A rational local energy for a Coulomb-plus-linear potential in two dimensions

(a) A particle in two dimensions has H = −∇² + V with V = r/4 − 16/r (ħ²/2m = 1). E₀ is its lowest energy. Bound E₀ by Barta's inequality, with a polynomial factor in the positive function, and by a trial state.
(b) E₀ is its lowest energy with angular momentum ℓ = 3. The rest is as in (a).

Bounds are rounded outwards (lower ones down, upper ones up). Gaps and percentages come from the rounded numbers as printed.

(a) The ground state has no node, so work among radial states. Here ∇²ψ = ψ″ + ψ′/r, with weight r.

If ψ > 0 and U = Hψ/ψ, the energy of any gψ is ∫ψ²(g′² + Ug²) with the same weight, so E₀ ≥ inf U.

Take ψ = (1 + r/12)φ with φ = e^(−193r/12). Then
  ψ′/φ = −193r/144 − 16
  ∇²ψ/φ = 37249r/1728 + 18335/72 − 16/r
  U = (r²/48 − 36817r/1728 − 18431/72)/(1 + r/12)
  (r + 12)(U + 18431/72) = r²/4 + 5r/16 ≥ 0
so E₀ ≥ −18431/72 > −255.98612.

Take ψ = (1 + 3r/20 + 3r²/400)φ with φ = e^(−323r/20). Then
  ψ′/φ = −969r²/8000 − 963r/400 − 16
  ∇²ψ/φ = 312987r²/160000 + 154071r/4000 + 50717/200 − 16/r
  U = (3r³/1600 − 306987r²/160000 − 153551r/4000 − 51197/200)/(1 + 3r/20 + 3r²/400)
  (3r² + 60r + 400)(U + 51197/200) = 3r³/4 + 39r²/80 + 4r ≥ 0
so E₀ ≥ −51197/200 = −255.985.

Upper bound. The mean energy of any trial state is at least E₀. The state ψ = e^(−ar) has ⟨rⁿ⁺¹⟩/⟨rⁿ⟩ = (n + 2)/(2a), and kinetic energy a². So ⟨H⟩ = a² + 1/(4a) − 32a, which has a minimum near a = 16.0, and a = 16 gives E₀ ≤ 256 + 1/64 − 512 = −16383/64 < −255.98437.

So −255.98500 ≤ E₀ ≤ −255.98437, a gap of 0.00025% of the kinetic energy (256). Numerically (uncertified) E₀ ≈ −255.984375. On the same scale the lower bounds −255.98612 and −255.98500 miss it by 0.00068% and 0.00024%, and the upper by under 0.0001%.

(b) Writing ψ = r³e^(3iθ)f(r) makes f a radial function in 8 dimensions, with ∇²f = f″ + 7f′/r and weight r⁷.

If f > 0 and U = Hf/f, the energy of any gf is ∫f²(g′² + Ug²) with the same weight, so E₀ ≥ inf U.

Take f = φ = e^(−19r/8). Then
  f′/φ = −19/8
  ∇²f/φ = 361/64 − 133/(8r)
  U = r/4 − 361/64 + 5/(8r)
  r(U + 311/64) = r²/4 − 25r/32 + 5/8 = (1/4)(r − 25/16)² + 15/1024 ≥ 0
so E₀ ≥ −311/64 > −4.8594.

Take f = (1 + 21r/80)φ with φ = e^(−51r/20). Then
  f′/φ = −1071r/1600 − 183/80
  ∇²f/φ = 54621r/32000 + 153/320 − 1281/(80r)
  U = (21r²/320 − 46621r/32000 − 1497/320 + 1/(80r))/(1 + 21r/80)
  r(21r + 80)(U + 963/200) = 21r³/4 − 247r²/16 + 219r/20 + 1 = (r − 3/2)²(21r/4 + 5/16) + 3r/40 + 19/64 ≥ 0
so E₀ ≥ −963/200 = −4.815.

Upper bound. Take f = φ = r^(1/10) e^(−49r/20), so that f′/φ = 1/(10r) − 49/20. Averaging over the normalized φ², ⟨rⁿ⁺¹⟩/⟨rⁿ⟩ = 2(5n + 41)/49, so ⟨1/r²⟩ = 2401/4464, ⟨1/r⟩ = 49/72 and ⟨r⟩ = 82/49. Then
  kinetic = ⟨2401/400 − 49/(100r) + 1/(100r²)⟩ = 2401/400 − 2401/7200 + 2401/446400 = 506611/89280
  potential = ⟨r/4 − 16/r⟩ = 41/98 − 98/9 = −9235/882
and E₀ ≤ 506611/89280 − 9235/882 < −4.7961.

So −4.8150 ≤ E₀ ≤ −4.7961, a gap of 0.34% of the kinetic energy (5.64). Numerically (uncertified) E₀ ≈ −4.79640. On the same scale the lower bounds −4.8594 and −4.8150 miss it by 1.1% and 0.33%, and the upper by 0.0053%.